Bounds at every coupling for a quadratic-plus-quartic potential on the line

A particle on the line has H = −d²/dx² + V with V = −x² + gx⁴ (ħ²/2m = 1). E₀ is its lowest energy. Enclose E₀ for every g > 0 between two values of a single function.

Bounds are rounded outwards (lower ones down, upper ones up). Percentage gaps come from the rounded numbers as printed.

The ground state has no node, so work among even states. By symmetry all formulas are written for x > 0.

With s = √⟨x²⟩, the uncertainty principle puts the kinetic energy at or above 1/(4s²), and ⟨x⁴⟩ ≥ s⁴. So E₀ ≥ ε(g), the minimum of Φ(s) = gs⁴ − s² + 1/(4s²). Setting Φ′ = 0 gives
  g = 1/(2s²) + 1/(8s⁶) and ε = 3/(8s²) − s²/2
which is the global minimum, as Φ(t) − ε = (t² − s²)²[1/(4s⁴) + gt²]/t².

The state ψ = e^(−ax²/2) with a = 1/(2s²) saturates the first inequality, but has ⟨x⁴⟩ = 3/(4a²) = 3s⁴. So ε(g) ≤ E₀ ≤ ε(3g), and as g → ∞ the ratio of the bounds tends to 3^(1/3) ≈ 1.44. At g = 1/10, 1 and 10, Φ is least near s = 2.247, 0.8560 and 0.5000, and at 3 times those couplings near 1.340, 0.6419 and 0.4082.

At three couplings, the last bounds on E₀ and their gap as a share of the kinetic energy are
g | lower | upper | numerical (uncertified) | kinetic energy (uncertified) | gap
1/10 | −2.46 | −0.68 | −1.27 | 0.442 | 403%
1 | 0.14 | 0.71 | 0.66 | 0.589 | 97%
10 | 1.37 | 2.17 | 2.11 | 1.47 | 54%